An image state outside a metal in a pressing field and a parallel magnetic field

The image charge is 1, so v = 0.25/z. In atomic units H = −½ d²/dz² + V on the continuum z > 0, with a hard wall at 0 and V = −v + 0.001z + 0.000002z², for B = 0.002 and an orbit centred on the wall. Enclose E, the third level.

Bounds are rounded outwards (lower ones down, upper ones up), and coefficients so as to lower each tangent and raise the parabola. Gaps and percentages come from the printed numbers.

Since V ≥ −0.25/z, the Coulomb level with two nodes, n = 3, gives E ≥ −0.25²/(2·3²) = −1/288. V is convex in 1/z, so it lies above its tangent at z = 16, 0.03353 − 0.5224/z. Hence E ≥ 0.03353 − 0.5224²/(2·3²) ≥ 0.01836. V is concave in z², so it lies below the parabola −0.00038 + 0.00002687z² that touches at z = 27. Its frequency is ω = √0.00005374, so E ≤ −0.00038 + 5.5ω ≤ 0.03994.

Some values, each from the unrounded v:
z | V | tangent | parabola
0.7 | −0.356 | −0.713 | −3.67e-4
2 | −0.123 | −0.228 | −2.73e-4
6 | −0.0356 | −0.0535 | 5.87e-4
10 | −0.0148 | −0.0187 | 0.00231
20 | 0.00830 | 0.00741 | 0.0104
40 | 0.0370 | 0.0205 | 0.0426
60 | 0.0630 | 0.0248 | 0.0964
100 | 0.118 | 0.0283 | 0.268

Temple's E ≥ ⟨H⟩ − variance/(ρ − ⟨H⟩) needs a floor ρ under all but three levels. The tangent at z = 21, with n = 4, gives 0.04464 − 0.7281²/(2·4²) ≥ 0.02807, which is below E. Counting nodes in a staircase below V gives ρ = 0.0417.

Lehmann's and Ritz's bounds from z (1 + (α − 0.25)z)exp(−αz), with a geometric sequence of α chosen afresh in each row. The moments (uncertified) are Ritz's, and the variance is that of the mixture with the highest Temple bound. Gaps are relative to the last ⟨v⟩.
functions | first α | ratio | ⟨z⟩ | ⟨v⟩ | variance | lower | upper | gap/⟨v⟩ | seconds, given the α
3 | 0.17 | 1.2 | 26.2 | 0.0188 | 4.5e-5 | 0.0261 | 0.0300 | 0.21 | 0.01
4 | 0.2 | 1.2 | 23.5 | 0.0190 | 2.0e-5 | 0.0275 | 0.0290 | 0.082 | 0.02
5 | 0.2 | 1.2 | 24.4 | 0.0180 | 5.7e-6 | 0.02846 | 0.02890 | 0.024 | 0.02
7 | 0.2 | 1.2 | 23.5 | 0.0186 | 7.1e-6 | 0.02852 | 0.02873 | 0.011 | 0.02
10 | 0.09 | 1.2 | 23.5 | 0.0184 | 2.3e-7 | 0.0286370 | 0.0286426 | 3.0e-4 | 0.03
14 | 0.08 | 1.2 | 23.5 | 0.0184 | 3.1e-9 | 0.02864121 | 0.02864140 | 1.0e-5 | 0.07
19 | 0.06 | 1.2 | 23.5 | 0.0184 | 5.1e-10 | 0.028641335 | 0.028641372 | 2.0e-6 | 0.09

So 0.028641335 ≤ E ≤ 0.028641372. Half of the variance comes from z < 13 with three functions, and from z < 30 with 19. Relative to ⟨v⟩, the earlier lower bounds fall short of the best upper one by 175% (Coulomb) and 56% (tangent).

Some low levels:
level | tangent | parabola | lower | upper
1 | −0.02736 | −0.00572 | −0.025480 | −0.025479
2 | 0.00501 | 0.02355 | 0.010963 | 0.010965
3 | 0.01836 | 0.03994 | 0.028641 | 0.028642
4 | 0.02807 | 0.05328 | 0.042355 | 0.042362